CO¹³⁺ at a bond length of 1, lowest δ state: bounding the mean distance from the nucleus of charge 8 from both sides by a moment bootstrap

An electron moves around two fixed nuclei on the z axis: A, of charge 8, at z = −0.5, and B, of charge 6, at z = 0.5. Its distances are a from A and b from B. E is the lowest level with angular momentum 2 about the z axis. In atomic units, without the constant Coulomb energy between A and B,
  H = −∇²/2 + V, with V = −8/a − 6/b.
Take it as known from a trial state that E ≤ −8.30482. The trial state's other means are not bounds, however. The task is to bound the mean distance from the nucleus of charge 8 in the exact state, without a basis set.

Use the prolate spheroidal coordinates λ = a + b and μ = a − b, and let p = λ² − μ², so that λ ≥ 1, −1 ≤ μ ≤ 1 and V = 4μ/p − 28λ/p. The lowest state is unique and has no nodes beyond those that its symmetry forces, so it is χ times a function of λ and μ, where χ = (x + iy)². As ∇²χ = 0, ∇²(χf) = χΔf, where Δf = ∇²f + 2∇χ·∇f/χ. Then
  |∇λ|² = 4(λ² − 1)/p, |∇μ|² = 4(1 − μ²)/p, ∇λ·∇μ = 0, Δλ = 24λ/p, Δμ = −24μ/p.
The quantity to bound is the mean of O = λ/2 + μ/2. In the trial state, which comes from a large variational calculation, this mean is about 1.080 (computed).

Let ψ be the lowest state, ⟨X⟩ the mean of X with weight |ψ|², and g = ∇ ln(ψ/χ). For any function f, ⟨f(H − E)⟩ = 0, which after integrating by parts reads
  ⟨f|g|²/2 + f(V − E) − Δf/4⟩ = 0.
For any vector field Y, integrating by parts gives
  ⟨Y·g + div Y/2⟩ = 0,
where div includes the weight |χ|², so that div(h∇v) = ∇h·∇v + hΔv. Here Y and ∇f must stay bounded near the charges, have no jumps, and grow at most like a power, so that no boundary term is left. The bootstrap keeps a few of these identities, forgets that they come from a wave function, and allows any probability distribution of the configuration and of g that satisfies them. The bound is the most extreme mean of any allowed distribution. An identity that this distribution already satisfies can't improve it alone. One that it violates may not either, if other distributions tie with it. To prove a bound, add the identities with multipliers, so that f and Y become sums. Completing the square in g gives
  ⟨f(V − E) − Δf/4 + div Y/2 − |Y|²/(2f)⟩ ≤ 0, provided that f ≥ 0.
As f ≥ 0, this stays true with E raised to −8.30482. Call the function in these brackets U. Then if O + U ≥ C everywhere, ⟨O⟩ ≥ C, and if O − U ≤ C everywhere, ⟨O⟩ ≤ C. “Proved” means that this was verified rigorously for all configurations by Bernstein subdivision. Proved bounds are rounded outwards. Limits are for ε → 0⁺, and a vanishing probability can still add to a mean that is large there. The distributions are rounded, so they meet even the kept identities only to within about 3% of their terms.

Each round scans a list of 27 simple identities for single additions, taking each f with its matching Y. It also looks for groups, by adding all the identities up to some degree and, if they gain, dropping the least useful in turn. It sets aside additions that gain too little, are numerically doubtful, or would bring more than 6 new identities or 14 in all. Of the rest it keeps the one with the largest estimate of ln(old gap/new gap)/(n + 1), even if another has a better bound. Here n is the number of identities added, and the gap is to the trial state's mean of O. Any other additions shown are picked afterwards, and only if their bounds are worse and don't nearly tie. The tests on the distributions also come afterwards, and play no part in the choice.

First the lower bound. Start with (1) and (2):
  (1) f = 1: ⟨|g|²⟩/2 + 4⟨μ/p⟩ − 28⟨λ/p⟩ − E = 0.
  (2) Y = ∇λ: ⟨∇λ·g⟩ + 12⟨λ/p⟩ = 0.
With f = 0.01 and Y = 0.04∇λ, ⟨O⟩ ≥ 0.21 is proved.
The allowed distribution with the smallest ⟨O⟩ is about this one (computed), which no wave function has:
  probability 1 at λ = 1.43, μ = −1 (on the axis, 0.22 from A), with g = −4∇λ

Round 1. Some of the candidate identities, tested on this distribution with E = −8.30482:
  (3) Y = μ∇μ: ⟨μ∇μ·g⟩ + 2⟨1/p⟩ − 14⟨μ²/p⟩ = 0.
    Here the left side is 0 + 1.9 − 13.4 ≈ −11.5.
  (4) Y = λ∇μ: ⟨λ∇μ·g⟩ − 12⟨λμ/p⟩ = 0.
    Here the left side is 0 + 16.4 ≈ 16.4.
  (5) Y = μ∇λ: ⟨μ∇λ·g⟩ + 12⟨λμ/p⟩ = 0.
    Here the left side is 16.0 − 16.4 ≈ −0.4.
  (6) Y = ∇μ: ⟨∇μ·g⟩ − 12⟨μ/p⟩ = 0.
    Here the left side is 0 + 11.5 ≈ 11.5.
  (7) Y = μ²∇λ: ⟨μ²∇λ·g⟩ + 12⟨λμ²/p⟩ = 0.
    Here the left side is −16.0 + 16.4 ≈ 0.4.
Adding identities to those kept so far would give (computed):
  (3): ⟨O⟩ ≥ 0.65
  (3) and (4): ⟨O⟩ ≥ 0.83
  (5): no gain (meaning under about 1% of what is left to gain)
  (4): ⟨O⟩ ≥ 0.61
  (6): ⟨O⟩ ≥ 0.43
  (7): no gain
Keep (3) and (4). With f = 0.38 and Y = 0.8∇λ + (0.15λ − 0.24μ)∇μ, ⟨O⟩ ≥ 0.83 is proved.
The allowed distribution with the smallest ⟨O⟩ is about this one (computed), which no wave function has:
  probability 0.931 at λ = 1.96, μ = −0.38 (0.79 from A), with g = −2.11∇λ − 1.01∇μ
  probability 0.069 at λ = 1.9, μ = 1 (on the axis, 0.45 from B), with g = −2.11∇λ − 0.12∇μ

Round 2. Some of the candidate identities, tested on this distribution with E = −8.30482:
  (8) f = μ: ⟨μ|g|²⟩/2 + 6⟨μ/p⟩ − 28⟨λμ/p⟩ + 4⟨μ²/p⟩ − E⟨μ⟩ = 0.
    Here the left side is −1.97 − 0.42 + 3.84 + 0.25 − 2.37 ≈ −0.67.
  (5) as above.
    Here the left side is 1.71 − 1.65 ≈ 0.06.
  (9) f = λ: ⟨λ|g|²⟩/2 − 6⟨λ/p⟩ − 28⟨λ²/p⟩ + 4⟨λμ/p⟩ − E⟨λ⟩ = 0.
    Here the left side is 14.5 − 3.3 − 29.8 − 0.5 + 16.2 ≈ −2.9.
  (10) Y = λ∇λ: ⟨λ∇λ·g⟩ + 14⟨λ²/p⟩ − 2⟨1/p⟩ = 0.
    Here the left side is −12.9 + 14.9 − 0.6 ≈ 1.4.
  (6) as above.
    Here the left side is −0.870 + 0.831 ≈ −0.039.
Adding identities to those kept so far would give (computed):
  (5), (8), (9) and (10): ⟨O⟩ ≥ 0.967
  (6): no gain
  (5) and (8): ⟨O⟩ ≥ 0.895
Keep (5), (8), (9) and (10). Leaving one of them out would give, for example (computed):
  (5), (8) and (9) alone: ⟨O⟩ ≥ 0.895
  (8), (9) and (10) alone: ⟨O⟩ ≥ 0.910
With f = 0.493 + 0.0726λ − 0.17μ and Y = (0.93 + 0.2λ − 0.3μ)∇λ + (0.17λ − 0.42μ)∇μ, ⟨O⟩ ≥ 0.963 is proved.
The allowed distribution with the smallest ⟨O⟩ is about this one (computed), which no wave function has:
  probability 0.522 at λ = 1.87, μ = 0.16 (0.86 from B), with g = −2.09∇λ − 0.42∇μ
  probability 0.42 at λ = 2.01, μ = −0.56 (0.73 from A), with g = −2.04∇λ − 0.786∇μ
  probability 0.035 at λ = 2.05, μ = −0.64 (0.71 from A), with g = −2.04∇λ − 0.822∇μ
  probability 0.023 at λ = 2.7, μ = 1 (on the axis, 0.85 from B), with g = −2.25∇λ − 0.075∇μ
  probability 0.13ε at λ = 1/ε + 1, μ = 1 (far away, on the axis, on the side of B), with g = −2.75∇λ − 2.34∇μ

Round 3. Some of the candidate identities, tested on this distribution with E = −8.30482:
  (6) as above.
    Here the left side is −0.507 + 0.496 ≈ −0.011.
  (11) Y = λ²∇μ: ⟨λ²∇μ·g⟩ − 12⟨λ²μ/p⟩ = 0.
    Here the left side is −1.92 + 2.03 ≈ 0.11.
  (12) f = λ²: ⟨λ²|g|²⟩/2 + 2⟨1/p⟩ − 14⟨λ²/p⟩ − 28⟨λ³/p⟩ + 4⟨λ²μ/p⟩ − E⟨λ²⟩ = 0.
    Here the left side tends to +∞.
  (13) Y = λ²∇λ: ⟨λ²∇λ·g⟩ + 16⟨λ³/p⟩ − 4⟨λ/p⟩ = 0.
    Here the left side tends to −∞.
  (14) f = λ²μ: ⟨λ²μ|g|²⟩/2 + 2⟨μ/p⟩ − 8⟨λ²μ/p⟩ − 28⟨λ³μ/p⟩ + 4⟨λ²μ²/p⟩ − E⟨λ²μ⟩ = 0.
    Here the left side tends to +∞.
  (15) Y = λ²μ∇λ: ⟨λ²μ∇λ·g⟩ + 16⟨λ³μ/p⟩ − 4⟨λμ/p⟩ = 0.
    Here the left side tends to −∞.
Adding identities to those kept so far would give (computed):
  (6): ⟨O⟩ ≥ 0.971
  (11): no gain
  (12) and (13): ⟨O⟩ ≥ 1.033
  (14) and (15): no gain
Keep (12) and (13). With f = 1.0335 + 0.001λ − 0.264μ + 0.005λ² and Y = (1.72 + 0.2λ − 0.5μ − 0.009λ²)∇λ + (0.23λ − 0.72μ)∇μ, ⟨O⟩ ≥ 1.03 is proved.
The allowed distribution with the smallest ⟨O⟩ is about this one (computed), which no wave function has:
  probability 0.48 at λ = 1.84, μ = 0.18 (0.83 from B), with g = −1.96∇λ − 0.29∇μ
  probability 0.37 at λ = 2.94, μ = −0.31 (1.3 from A), with g = −2.05∇λ − 0.774∇μ
  probability 0.15 at λ = 1.5, μ = −0.66 (0.42 from A), with g = −1.91∇λ − 0.672∇μ
  probability 0.007ε² at λ = 1/ε + 1, μ = 1 (far away, on the axis, on the side of B), with g = 1.8∇λ

Round 4. Some of the candidate identities, tested on this distribution with E = −8.30482:
  (7) as above.
    Here the left side is −0.691 + 0.897 ≈ 0.206.
  (6) as above.
    Here the left side is −0.407 + 0.507 ≈ 0.100.
Adding identities to those kept so far would give (computed):
  (7): ⟨O⟩ ≥ 1.036
  (6): ⟨O⟩ ≥ 1.045
Keep (6). With f = 1.3606 − 0.14λ − 0.233μ + 0.008λ² and Y = (2.232 − 0.03λ − 0.4μ − 0.01λ²)∇λ + (0.34 + 0.08λ − 0.74μ)∇μ, ⟨O⟩ ≥ 1.044 is proved.

Now the upper bound. Start with (1) and (2).
No bound is found with these alone, so the search first adds (3) and (9).
With f = 0.45 + 0.061λ and Y = ∇λ − 0.45μ∇μ, ⟨O⟩ ≤ 1.31 is proved.
The allowed distribution with the largest ⟨O⟩ is about this one (computed), which no wave function has:
  probability 0.75 at λ = 2.41, μ = 0.29 (1.1 from B), with g = −1.68∇λ + 0.22∇μ
  probability 0.25 at λ = 1.82, μ = −0.56 (0.63 from A), with g = −1.78∇λ − 0.45∇μ
  probability 0.26ε at λ = 1/ε + 1, μ = 1 (far away, on the axis, on the side of B), with g = 0

Round 1. Some of the candidate identities, tested on this distribution with E = −8.30482:
  (16) f = λμ: ⟨λμ|g|²⟩/2 + 4⟨λμ²/p⟩ − 28⟨λ²μ/p⟩ − E⟨λμ⟩ = 0.
    Here the left side is 1.22 + 0.30 − 1.85 + 4.40 ≈ 4.07.
  (17) Y = λμ∇λ: ⟨λμ∇λ·g⟩ + 14⟨λ²μ/p⟩ − 2⟨μ/p⟩ = 0.
    Here the left side is −1.56 + 0.92 + 0.02 ≈ −0.62.
  (8) as above.
    Here the left side is 0.338 − 0.052 − 0.185 + 0.149 + 0.644 ≈ 0.894.
  (10) as above.
    Here the left side is −12.7 + 14.5 − 0.4 ≈ 1.4.
  (5) as above.
    Here the left side is −0.459 + 0.079 ≈ −0.380.
  (6) as above.
    Here the left side is 0.003 + 0.104 ≈ 0.107.
  (18) Y = λμ∇μ: ⟨λμ∇μ·g⟩ + 2⟨λ/p⟩ − 14⟨λμ²/p⟩ = 0.
    Here the left side is 0.18 + 0.94 − 1.04 ≈ 0.08.
Adding identities to those kept so far would give (computed):
  (16) and (17): ⟨O⟩ ≤ 1.292
  (8) and (10): ⟨O⟩ ≤ 1.147
  (5): ⟨O⟩ ≤ 1.280
  (6): ⟨O⟩ ≤ 1.296
  (18): no gain
Keep (8) and (10). Leaving one of them out would give, for example (computed):
  (10) alone: ⟨O⟩ ≤ 1.223
  (8) alone: ⟨O⟩ ≤ 1.269
With f = 0.212 + 0.133λ + 0.044μ and Y = (0.45 + 0.2λ)∇λ − 0.32μ∇μ, ⟨O⟩ ≤ 1.15 is proved.
The allowed distribution with the largest ⟨O⟩ is about this one (computed), which no wave function has:
  probability 0.68 at λ = 1.84, μ = −0.12 (0.86 from A), with g = −1.81∇λ − 0.085∇μ
  probability 0.17 at λ = 3.4, μ = 1 (on the axis, 1.2 from B), with g = −1.6∇λ + 0.45∇μ
  probability 0.15 at λ = 3.4, μ = −1 (on the axis, 1.2 from A), with g = −1.82∇λ − 0.52∇μ
  probability 0.023ε at λ = 1/ε + 1, μ = 0 (far away, in the midplane), with g = −1.5∇λ

Round 2. Some of the candidate identities, tested on this distribution with E = −8.30482:
  (18) as above.
    Here the left side is 0.01 + 0.95 − 1.52 ≈ −0.56.
  (6) as above.
    Here the left side is −0.068 + 0.268 ≈ 0.200.
Adding identities to those kept so far would give (computed):
  (18): ⟨O⟩ ≤ 1.118
  (6): ⟨O⟩ ≤ 1.140
Keep (18). With f = 0.0459 + 0.206λ + 0.037μ and Y = (0.15 + 0.35λ)∇λ + (−0.12μ − 0.09λμ)∇μ, ⟨O⟩ ≤ 1.12 is proved.
The allowed distribution with the largest ⟨O⟩ is about this one (computed), which no wave function has:
  probability 0.543 at λ = 2.23, μ = 0.28 (0.98 from B), with g = −1.8∇λ + 0.17∇μ
  probability 0.39 at λ = 2.66, μ = −0.54 (1.1 from A), with g = −1.88∇λ − 0.34∇μ
  probability 0.051 at λ = 1, μ = −0.5 (between A and B, 0.25 from A), with g = −2.14∇λ − 0.45∇μ
  probability 0.016 at λ = 1, μ = 0.2 (between A and B, 0.40 from B), with g = −1.93∇λ + 0.16∇μ

Round 3. Some of the candidate identities, tested on this distribution with E = −8.30482:
  (4) as above.
    Here the left side is −0.074 + 0.528 ≈ 0.454.
  (6) as above.
    Here the left side is −0.067 + 0.368 ≈ 0.301.
  (5) as above.
    Here the left side is 0.530 − 0.528 ≈ 0.002.
Adding identities to those kept so far would give (computed):
  (4): ⟨O⟩ ≤ 1.109
  (6): ⟨O⟩ ≤ 1.108
  (5): no gain
Keep (6). With f = 0.1185 + 0.2532λ + 0.03μ and Y = (0.287 + 0.45λ)∇λ + (0.07 − 0.156μ − 0.12λμ)∇μ, ⟨O⟩ ≤ 1.11 is proved.
The allowed distribution with the largest ⟨O⟩ is about this one (computed), which no wave function has:
  probability 0.547 at λ = 2.11, μ = −0.44 (0.84 from A), with g = −1.93∇λ − 0.39∇μ
  probability 0.35 at λ = 2.13, μ = 0.36 (0.89 from B), with g = −1.86∇λ + 0.12∇μ
  probability 0.049 at λ = 1.98, μ = 0.36 (0.81 from B), with g = −1.87∇λ + 0.11∇μ
  probability 0.028 at λ = 9.11, μ = 0.85 (4.1 from B), with g = −1.79∇λ + 0.4∇μ
  probability 0.026 at λ = 1, μ = 0.44 (between A and B, 0.28 from B), with g = −1.91∇λ + 0.13∇μ

Round 4. Some of the candidate identities, tested on this distribution with E = −8.30482:
  (11) as above.
    Here the left side is −0.523 + 0.786 ≈ 0.263.
  (5) as above.
    Here the left side is 0.482 − 0.388 ≈ 0.094.
  (4) as above.
    Here the left side is −0.246 + 0.388 ≈ 0.142.
  (19) Y = μ²∇μ: ⟨μ²∇μ·g⟩ + 4⟨μ/p⟩ − 16⟨μ³/p⟩ = 0.
    Here the left side is −0.0236 − 0.0352 + 0.0588 ≈ 0.0000.
  (12) as above.
    Here the left side is 39.6 + 0.5 − 14.6 − 66.2 − 0.3 + 54.5 ≈ 13.5.
  (17) as above.
    Here the left side is −0.173 − 0.917 + 0.018 ≈ −1.072.
Adding identities to those kept so far would give (computed):
  (11): ⟨O⟩ ≤ 1.1060
  (4), (5), (11), (12) and (19): ⟨O⟩ ≤ 1.0884
  (17): no gain
Keep (4), (5), (11), (12) and (19). Leaving one of them out would give, for example (computed):
  (4), (5), (12) and (19) alone: ⟨O⟩ ≤ 1.0909
  (4), (5), (11) and (19) alone: ⟨O⟩ ≤ 1.0926
With f = 0.326 + 0.234λ + 0.3375μ + 0.0014λ² and Y = (0.635 + 0.435λ + 0.57μ)∇λ + (0.46 − 0.17λ − 0.152μ + 0.04λ² − 0.12λμ − 0.2μ²)∇μ, ⟨O⟩ ≤ 1.0887 is proved.

Together, 1.044 ≤ ⟨O⟩ ≤ 1.0887.